Temple and Schur bounds for Cu₃Mn as a centred triangle

Site 1 is Mn²⁺ (s = 5/2); sites 2, 3, 4 are Cu²⁺ (s = 1/2). H = Σ J Sᵢ·Sⱼ over 6 bonds (model values, cm⁻¹):
J = 25 on 1–3
J = 20 on 1–4
J = −20 on 2–3, 2–4
J = −18 on 3–4
J = 16 on 1–2
Bound E(S), the lowest energy of total spin S, and find the ground state's spin.

Bounds are rounded outwards (lower ones down, upper ones up), and the squared elements w and the terms of Schur's sum are rounded up. Errors and differences come from the printed numbers.

With S(…) summing spins, H is H₀ = −18 S₃·S₄ − 20 S₂·S(3,4) + 20 S₁·S(2,3,4) plus V = −4 S₁·S₂ + 5 S₁·S₃. If S(3,4) and S(2,3,4) have spins a and b, H₀ has Kambe's levels ε = a(a+1) − 20 b(b+1) + 10 S(S+1) − 66.5. Piece by piece,
  −4 S₁·S₂ ≥ −4×(5/2)×(1/2) = −5
  5 S₁·S₃ ≥ −5×(1/2)×(5/2 + 1) = −8.75
So V ≥ −5 − 8.75 = −13.75.

By Weyl, a sector's nth level is at least its nth ε − 13.75; ρ is this bound for n = 2. Its first Kambe state has ⟨H⟩ = η ≥ E, where each bond of V adds J × projection factors × the dot product of the groups it joins. V's squared elements w to other states follow from 6j symbols, and only nonzero ones are listed. Temple gives E ≥ η − Σw/(ρ − η) if η < ρ. The Schur complement gives E ≥ L if L < ρ and Σ w/(ε − 13.75 − L) ≤ η − L.

S = 2, 3 multiplets: (a, b) = (1, 3/2) at ε = −79.5, (0, 1/2) at −21.5, (1, 1/2) at −19.5.
  η = −79.5 − 4×(1/3)×(−13/4) + 5×(1/3)×(−13/4) = −967/12, between −80.584 and −80.583, and ρ = −35.25.
  To (0, 1/2) at −21.5: w = 5²×7/6 < 29.17
  To (1, 1/2) at −19.5: w = (−2×4 − 5)²×7/18 < 65.73
  Temple: E ≥ −80.584 − 94.9/45.333 ≥ −82.68.
  Schur: L = −82.54 works, as 29.17/47.29 + 65.73/49.29 ≤ 0.617 + 1.334 = 1.951 ≤ 1.956.

S = 1, 1 multiplet: (a, b) = (1, 3/2) at ε = −119.5.
  η = −119.5 − 4×(1/3)×(−21/4) + 5×(1/3)×(−21/4) = −121.25, which is E.

Diagonalization certifies −82.113 ≤ E(2) ≤ −82.112. Errors from that upper end, relative to η − E ≈ −80.583 + 82.112 = 1.529, with Schur and Ritz keeping the lowest Kambe states exactly:
  Weyl: ≥ −93.25 (728%)
  Temple: ≥ −82.68 (37%)
  1 state: ≥ −82.54 (28%), ≤ −80.583 (100%)
  2 states: ≥ −82.24 (8.4%), ≤ −81.02 (71%)
With the true second level, about −28.75, in place of ρ, Temple's formula would give −80.583 − 94.9/51.833 ≈ −82.41, an error of 19%.

For other spins Weyl gives E(3) ≥ −33.25 from (1, 3/2), E(4) ≥ 46.75 from (1, 3/2). So S = 1 is lowest, by between −82.113 + 121.25 = 39.137 and −82.112 + 121.25 = 39.138 cm⁻¹.